Building Bazley's bound for ¹A₁′, ³E′ and ¹E′ in Li₃⁷⁺ (equilateral triangle, R = 1.5 bohr)

Two electrons move in the continuum around fixed nuclei: Li(1), Li(2) and Li(3) form an equilateral triangle of side R, where R = 1.5. In atomic units Ĥ = h₁ + h₂ + 1/r₁₂, with h = −∇²/2 − 3/r_Li(1) − 3/r_Li(2) − 3/r_Li(3). Energies omit the nuclear repulsion, 3·9/1.5 = 18. The point group is D3h, with Li(1) at (0.87, 0, 0), Li(2) at (−0.43, 0.75, 0) and Li(3) at (−0.43, −0.75, 0). In each of the sectors ¹A₁′ (totally symmetric), ³E′ (transforming like x) and ¹E′, the levels are E₀ ≤ E₁ ≤ …, with each multiplet counted once. Which configurations carry the lower bound on E₀?

Bounds are rounded outwards (lower ones down, upper ones up). Gaps and percentages come from the printed numbers.

The states of h below −1.96 are counted by the eigenvalues above 1 of its Birman–Schwinger kernel. Expanding that in 1950 Sturmians, with a bound on the rest, shows that eigenvalue number 29 is at most 0.969, so there are only 28: 6×a₁′ + 6×e′ + 3×a₂″ + 3×e″ + a₂′. Gaussian orbitals |i⟩ approximate those, and 3×a₁′ + a₂′ + 3×e′ + e″ more, marked °, allow for correlation. Bounds on their residuals prove h ≥ Σ eᵢ|i⟩⟨i| − 1.96(1 − P), where P projects on all 40. These are the main ones used below, with their radius about the centre of charge and their e:

orbital | √⟨r²⟩ | e
1a₁′ | 0.894 | −9.164
1e′ | 1.00 | −8.196
2a₁′ | 1.23 | −4.605
2e′ | 1.4 | −4.480
3a₁′ | 1.7 | −3.991
3e′ | 2.0 | −3.468
6a₁′ | 2.9 | −2.264
6e′ | 3.4 | −2.036
7e′° | 1.9 | −1.148
9a₁′° | 2.0 | −0.806
9e′° | 2.1 | −0.589

Without repulsion a configuration has its bare energy, the sum of its e. A state with an electron outside P is only known to lie above −9.164 − 1.96 = −11.124, a ceiling on every bound from these orbitals. Bazley's projection restores part of the repulsion: by Cauchy–Schwarz, 1/r₁₂ is at least the operator that is (Q r₁₂ Q)⁻¹ on a set Q of configurations and 0 elsewhere, so that replacement lowers every level. A bound is set either by an eigenvalue of the matrix inside Q or by something left outside. Q starts from the lowest configuration. Each later step adds the lowest one outside if that holds the bound down, and otherwise the one that gains most at that step. The first few give a certificate: with their bare energies D on a diagonal and a rounded matrix M ≥ Q r₁₂ Q, completing squares in D + M⁻¹ − x leaves as many negative ones as there are eigenvalues below x. That is done with the exact M⁻¹ and shown rounded, without terms under 0.0005, and rounding M and x can leave it a little below the table's row for the same configurations. The conclusions use each table's last row, and not these short certificates.

¹A₁′ has 9·10/2 (a₁′⊗a₁′) + 9·10/2 (e′⊗e′) + 3·4/2 (a₂″⊗a₂″) + 4·5/2 (e″⊗e″) + 2·3/2 (a₂′⊗a₂′) = 109 configurations. From above, 128 correlated Gaussians give −17.3176, which leaves 1.0104 to recover from bare (1a₁′)².

added to Q | its bare energy | bound set by | E₀ ≥ | recovered
(1a₁′)² | −9.164 − 9.164 = −18.328 | Q's matrix | −17.467 | 85.2%
(1e′)² | −8.196 − 8.196 = −16.392 | Q's matrix | −17.408 | 91.1%
1a₁′ 2a₁′ | −9.164 − 4.605 = −13.769 | Q's matrix | −17.395 | 92.3%
1a₁′ 3a₁′ | −9.164 − 3.991 = −13.155 | Q's matrix | −17.387 | 93.1%
1e′ 3e′ | −8.196 − 3.468 = −11.664 | Q's matrix | −17.384 | 93.4%
1a₁′ 9a₁′° | −9.164 − 0.806 = −9.970 | Q's matrix | −17.380 | 93.8%
1a₁′ 6a₁′ | −9.164 − 2.264 = −11.428 | Q's matrix | −17.377 | 94.1%
all 109 |  | Q's matrix | −17.346 | 97.2%

For the first three, with x = −17.396:

rows of M | rows of M⁻¹, to four decimals | diagonal of D + M⁻¹ − x
1.162  −0.386  0.211 | 0.9928  0.3517  −0.0848 | 0.0608
−0.386  1.024  −0.272 | 0.3517  1.1567  0.1791 | 2.1607
0.211  −0.272  1.342 | −0.0848  0.1791  0.7948 | 4.4218

The quadratic form is about 4.422(v₃ − 0.019v₁ + 0.041v₂)² + 2.153(v₂ + 0.165v₁)² + 0.0006v₁². Outside Q nothing is below 1a₁′ 3a₁′ at −13.155, so E₀ ≥ −17.396, against the table's −17.395.

³E′ has 9·9 (a₁′⊗e′) + 9·8/2 (e′⊗e′) + 9·2 (e′⊗a₂′) + 3·4 (a₂″⊗e″) + 4·3/2 (e″⊗e″) = 153 configurations. From above, 128 correlated Gaussians give −16.6385, which leaves 0.7215 to recover from bare 1a₁′ 1e′.

added to Q | its bare energy | bound set by | E₀ ≥ | recovered
1a₁′ 1e′ | −9.164 − 8.196 = −17.360 | Q's matrix | −16.696 | 92.0%
1e′ 2a₁′ | −8.196 − 4.605 = −12.801 | Q's matrix | −16.678 | 94.5%
1e′ 2e′ | −8.196 − 4.480 = −12.676 | Q's matrix | −16.672 | 95.4%
1a₁′ 3e′ | −9.164 − 3.468 = −12.632 | Q's matrix | −16.668 | 95.9%
1a₁′ 9e′° | −9.164 − 0.589 = −9.753 | Q's matrix | −16.667 | 96.0%
1a₁′ 6e′ | −9.164 − 2.036 = −11.200 | Q's matrix | −16.665 | 96.3%
1e′ 7e′° | −8.196 − 1.148 = −9.344 | Q's matrix | −16.663 | 96.6%
all 153 |  | Q's matrix | −16.647 | 98.8%

For the first three, with x = −16.672:

rows of M | rows of M⁻¹, to four decimals | diagonal of D + M⁻¹ − x
1.506  −0.265  −0.167 | 0.6928  0.1190  0.0704 | 0.0048
−0.265  1.521  0.036 | 0.1190  0.6783  −0.0029 | 4.5493
−0.167  0.036  1.582 | 0.0704  −0.0029  0.6396 | 4.6356

The quadratic form is about 4.636(v₃ + 0.015v₁ − 0.001v₂)² + 4.549(v₂ + 0.026v₁)² + 0.0006v₁². Outside Q nothing is below 1a₁′ 2e′ at −13.644, so E₀ ≥ −16.672.

¹E′ has 9·9 (a₁′⊗e′) + 9·10/2 (e′⊗e′) + 9·2 (e′⊗a₂′) + 3·4 (a₂″⊗e″) + 4·5/2 (e″⊗e″) = 166 configurations. From above, 128 correlated Gaussians give −16.2202, which leaves 1.1398 to recover from bare 1a₁′ 1e′.

added to Q | its bare energy | bound set by | E₀ ≥ | recovered
1a₁′ 1e′ | −9.164 − 8.196 = −17.360 | (1e′)² | −16.392 | 84.9%
(1e′)² | −8.196 − 8.196 = −16.392 | Q's matrix | −16.329 | 90.5%
1a₁′ 3e′ | −9.164 − 3.468 = −12.632 | Q's matrix | −16.318 | 91.4%
1e′ 3a₁′ | −8.196 − 3.991 = −12.187 | Q's matrix | −16.310 | 92.1%
1e′ 2e′ | −8.196 − 4.480 = −12.676 | Q's matrix | −16.303 | 92.7%
1a₁′ 9e′° | −9.164 − 0.589 = −9.753 | Q's matrix | −16.298 | 93.2%
1a₁′ 6e′ | −9.164 − 2.036 = −11.200 | Q's matrix | −16.291 | 93.8%
all 166 |  | Q's matrix | −16.255 | 96.9%

For the first three, with x = −16.319:

rows of M | rows of M⁻¹, to four decimals | diagonal of D + M⁻¹ − x
0.961  −0.381  −0.171 | 1.1951  0.3486  0.0914 | 0.1541
−0.381  1.294  0.046 | 0.3486  0.8751  0.0094 | 0.8021
−0.171  0.046  2.060 | 0.0914  0.0094  0.4928 | 4.1798

The quadratic form is about 4.180(v₃ + 0.022v₁ + 0.002v₂)² + 0.802(v₂ + 0.434v₁)² + 0.0007v₁². Outside Q nothing is below 1a₁′ 2e′ at −13.644, so E₀ ≥ −16.319, against the table's −16.318.

Taking out of the full Q every configuration with an orbital of one symmetry lowers the bounds by:

orbitals | ¹A₁′ | ³E′ | ¹E′
a₁′ | 0.982 (to bare (1a₁′)²) | 0.713 (to bare 1a₁′ 1e′) | 1.105 (to bare 1a₁′ 1e′)
e′ | 0.072 | 0.713 (to bare 1a₁′ 1e′) | 1.105 (to bare 1a₁′ 1e′)
a₂″ | 0.004 | 0.001 | 0.004
e″ | 0.002 | 0.001 | 0.004
a₂′ | 0.001 | 0.001 | 0.002

The full bounds took 30 s. In the vector that attains each (uncertified), the slack comes from the projected repulsion and from replacing h by e. Those two parts reach from the unrounded bound up to that vector's own true energy, and so need not add up to the gap to the Gaussians' upper bound. That gap is also given relative to the ionization energy (the ion's ground energy, from a separate trial function, less this level's upper bound: −9.162 + 17.317 = 8.155 for ¹A₁′, −9.162 + 16.638 = 7.476 for ³E′, −9.162 + 16.220 = 7.058 for ¹E′).

sector | leading weights | true − projected repulsion | ⟨h₁ + h₂⟩ − bare | gap
¹A₁′ | (1a₁′)² 0.961, (1e′)² 0.036, 1a₁′ 2a₁′ 0.0011 | 0.9283 − 0.8994 = 0.0289 | 0.0036 | 0.0284 (0.35%)
³E′ | 1a₁′ 1e′ 0.998, 1e′ 2a₁′ 0.00092, 1e′ 2e′ 0.00031 | 0.7090 − 0.7045 = 0.0045 | 0.0041 | 0.0085 (0.11%)
¹E′ | 1a₁′ 1e′ 0.792, (1e′)² 0.204, 1a₁′ 3e′ 0.00089 | 0.9283 − 0.8922 = 0.0361 | 0.0049 | 0.0348 (0.49%)